Band bottom of a simple cubic array of quantum dots with space group Pm3̄m

A particle in the infinite continuum has H = −∇²/(4π²) + V. The cell is spanned by perpendicular vectors of length 1. With centres in fractional coordinates, V = −0.2 in a ball of radius 0.37 centred at (0, 0, 0); V = −0.2 in a ball of radius 0.26 centred at (1/2, 1/2, 1/2); and V = 0 elsewhere. Bound its least energy E₀.

Bounds are rounded outwards (lower ones down, upper ones up), and each term in a sum's upper bound is rounded up. Percentage widths come from the printed numbers.

The balls fill f = (4π/3)×0.37³ ≈ 0.212175 and (4π/3)×0.26³ ≈ 0.073622 of the cell. So ⟨V⟩ ≈ −0.0571594, its variance is σ² ≈ 0.008165, and −0.2 ≤ E₀ ≤ −0.05715. Wave vectors are listed in the reciprocal basis, so exp(2πi G·r) is periodic for integers G = (h, j, l), and |G|² = h² + j² + l². The ground state is periodic, and every wave but the constant has kinetic energy t = |G|² ≥ 1. Temple's bound is ⟨V⟩ − σ²/(1 − 0.2 − ⟨V⟩) ≥ −0.06669. Capping all those t at 1 lowers H to 1 + V minus the projector on the constant. So E is a lower bound if 1 + V − E is positive, with harmonic mean at least 1. At E = −0.06601 that mean is 1/(0.212175/0.86601 + 0.073622/0.86601 + 0.714203/1.06601) ≈ 1.000006.

The Fourier coefficients are V(G) = Σ V f F S, where F = 3(sin x − x cos x)/x³ at x = 2π|G| × radius, and S is the mean of exp(−2πi G·r) over the centres. Let w sum |V(G)|² over a set of equivalent G, so that by Parseval the w total σ². Off the constant, H ≥ t − 0.2, so by the Schur complement any E below 0.8 with Σ w/(t − 0.2 − E) ≤ ⟨V⟩ − E is a lower bound. Try E = −0.06104, with F and w calculated from unrounded values:

G | count | t | x | F | S | w | w/(t − 0.13896) ≤
(1, 0, 0) | 6 | 1 | 2.32, 1.63 | 0.554, 0.757 | 1, −1 | 0.0009165 | 0.001065
(1, 1, 0) | 12 | 2 | 3.29, 2.31 | 0.262, 0.559 | 1, 1 | 0.004495 | 0.002416
(1, 1, 1) | 8 | 3 | 4.03, 2.83 | 0.082, 0.397 | 1, −1 | 4.56×10⁻⁵ | 0.000016
(2, 0, 0) | 6 | 4 | 4.65, 3.27 | −0.021, 0.268 | 1, 1 | 5.59×10⁻⁵ | 0.000015
(2, 1, 0) | 24 | 5 | 5.20, 3.65 | −0.071, 0.166 | 1, −1 | 0.0007116 | 0.000147
(2, 1, 1) | 24 | 6 | 5.69, 4.00 | −0.086, 0.087 | 1, 1 | 0.000135 | 0.000024
(2, 2, 0) | 12 | 8 | 6.58, 4.62 | −0.063, −0.017 | 1, 1 | 0.000104 | 0.000014
(3, 0, 0) | 6 | 9 | 6.97, 4.90 | −0.042, −0.048 | 1, −1 | 6.79×10⁻⁶ | 0.000001
(2, 2, 1) | 24 | 9 | 6.97, 4.90 | −0.042, −0.048 | 1, −1 | 2.72×10⁻⁵ | 0.000004

The remaining 0.00167, or 20% of σ², has t ≥ 10 and adds at most 0.000170. The total, 0.003872, is under ⟨V⟩ − E ≥ 0.003880, so E₀ ≥ −0.06104, which beats −0.06601.

Now keep all waves below t = Λ, and write [g] for a function's matrix in them. Schur's bound subtracts ([V²] − [V]²)/(Λ − 0.2 − E) from [V]. Capping the kinetic energy at Λ replaces [V] by [1/(Λ + V − E)]⁻¹ − Λ + E, since a positive g is at least [1/g]⁻¹. Either way, E is a lower bound if t plus that matrix has no eigenvalue below E.

waves | Λ | Ritz (upper) | Schur | capped | width/(⟨V⟩ − E₀) | time
1 | 1 | −0.0571 | −0.0666 | −0.0661 | 250% | 5 ms
19 | 3 | −0.06050 | −0.06147 | −0.06145 | 26% | 6 ms
57 | 6 | −0.06067 | −0.06101 | −0.06101 | 9.4% | 12 ms
147 | 11 | −0.06072 | −0.06087 | −0.06087 | 4.2% | 42 ms
389 | 21 | −0.060751 | −0.060807 | −0.060807 | 1.6% | 0.3 s
1021 | 40 | −0.060762 | −0.060784 | −0.060784 | 0.61% | 3.5 s

So −0.060784 ≤ E₀ ≤ −0.060762. The table's percentages take ⟨V⟩ − E₀ as 0.0036026. From 147 waves on, the width falls about as Λ^−1.5. The Ritz state has kinetic energy 0.0038, and 25% and 7.6% of its weight in the two sets of balls, which fill 21% and 7.4%.

Second-order perturbation theory has Σw/t ≈ 0.000917 + 0.002248 + 0.000015 + 0.000014 + 0.000142 + 0.000023 + 0.000013 + 0.000001 + 0.000003, plus at most 0.000167. Its energy, in [−0.06071, −0.06053], is provably too high.

At other strengths:

V scaled by | ⟨V⟩ | capped, one wave | E₀ from 389 waves
−1 | 0.05716 | 0.04969 | [0.053863, 0.053916]
0.25 | −0.01429 | −0.01482 | [−0.014510, −0.014505]
1 | −0.05716 | −0.06601 | [−0.060807, −0.060751]
4 | −0.22864 | −0.38851 | [−0.29608, −0.29516]